The mixture A₃BC in a one-dimensional trap, with Gaussian forces

Three bosons A of mass 4, one particle B of mass 3 and one particle C of mass 2 move in ℝ, each with p²/2m + ½mx² (ħ = ω = 1). A pair at distance r has V = −exp(−r²/2.25) for AA, V = −exp(−r²/2.25) for AB, V = exp(−r²/2.25) for AC and V = 0.5 exp(−r²/2.25) for BC. E is the ground-state energy.

Bounds, including those on the pairs' levels, are rounded outwards (lower ones down, upper ones up). The gap and percentages come from the printed numbers.

The total mass is 12 + 3 + 2 = 17. Post's identity makes H − 1/2 a sum of pair terms ½wp² + ½kr² + V, with k = mm′/17 and w = (m + m′)²/(17mm′). Bazley's projection certifies their levels.
pair | number | k | w | √(wk) | first order | level ≥
AA | 3 | 16/17 | 4/17 | 0.4706 | 0.2353 − 0.9045 | −0.6808
AB | 3 | 12/17 | 49/204 | 0.4118 | 0.2059 − 0.8911 | −0.7011
AC | 3 | 8/17 | 9/34 | 0.3529 | 0.1765 + 0.8660 | 0.9831
BC | 1 | 6/17 | 25/102 | 0.2941 | 0.1471 + 0.4271 | 0.5583
So E ≥ 0.5 − 3 × 0.6808 − 3 × 0.7011 + 3 × 0.9831 + 0.5583 = −0.1381.

The internal kinetic energy of A₃ can be reshared, since any normalized mix of pᵢ − P/N, pⱼ − P′/N′ and two species' relative momentum is conjugate to r, with P and P′ their total momenta. A share s from N bosons of total mass M gives like pairs w = 4s/M, and n unlike pairs √w = Σ√(s(N − 1)²/Mn) + √((M + M′)²/17MM′n). A gives 0.768 (was 12/17) to AA, 0.217 (was 3/17) to AB and 0.015 (was 2/17) to AC (0.31 s to optimize).
pair | w, rounded down | √(wk) | first order | level ≥
AA | 0.768 × 1/3 ≥ 0.25600 | 0.49086 | 0.2454 − 0.9010 | −0.6675
AB | [√(0.217 × 1/9) + √(25/204)]² ≥ 0.25537 | 0.4246 | 0.2123 − 0.8883 | −0.6921
AC | [√(0.015 × 1/9) + √(49/306)]² ≥ 0.19447 | 0.3025 | 0.1513 + 0.8819 | 0.9714
BC | 25/102 ≥ 0.24509 | 0.2941 | 0.1471 + 0.4271 | 0.5583
Now E ≥ 0.5 − 3 × 0.6675 − 3 × 0.6921 + 3 × 0.9714 + 0.5583 = −0.1063.

From above take exp(−½Σar²), with a = 1.3 for AA, 1 for AB, 0.18 for AC and 0.2 for BC. A pair has ⟨r²⟩ = (1/2)R and ⟨exp(−r²/2.25)⟩ = (1 + R/2.25)^(−1/2), where R is its resistance in a network of conductances a. Modes within A have stiffness 3 × 1.3 + 1 × 1 + 1 × 0.18 = 5.08. Energies are rounded up.
pair | R | (1/4)a(1/m + 1/m′) | (1/4)kR | ⟨V⟩ | all such pairs
AA | 2/5.08 ≈ 0.3937 | 0.16250 | 0.09264 | −0.92253 | −2.00217
AB | (2/3)/5.08 + 1/3.146 ≈ 0.4491 | 0.14584 | 0.07926 | −0.91302 | −2.06376
AC | (2/3)/5.08 + 1/0.7275 ≈ 1.5058 | 0.03375 | 0.17716 | 0.77400 | 2.95473
BC | 1/0.65763 ≈ 1.5206 | 0.04167 | 0.13418 | 0.38624 | 0.56209
With the centre of mass, E ≤ −0.0491.

So −0.1063 ≤ E ≤ −0.0491. The gap 0.0572 is 0.70% of the trial state's Σ|⟨V⟩| = 8.21, and resharing closed 36% of Post's. Gaussians of the unrounded widths overshoot the reshared levels by totals of 0.0005 for AA, 0.0015 for AB, 0.0361 for AC and 0.0024 for BC, leaving 0.0167 for the trial state's extra kinetic energy and rounding. Attraction wins, as E is below the free 2.5. Without the trap this state has internal energy −1.730 or less, so some of the atoms bind by themselves.

Changing only AB gives:
V for AB | A's share to AB | Post | reshared | upper
exp(−r²/2.25) | 0.035 | 5.161 | 5.224 | 5.275
−0.5 exp(−r²/2.25) | 0.172 | 1.232 | 1.263 | 1.316
−2 exp(−r²/2.25) | 0.296 | −2.918 | −2.874 | −2.808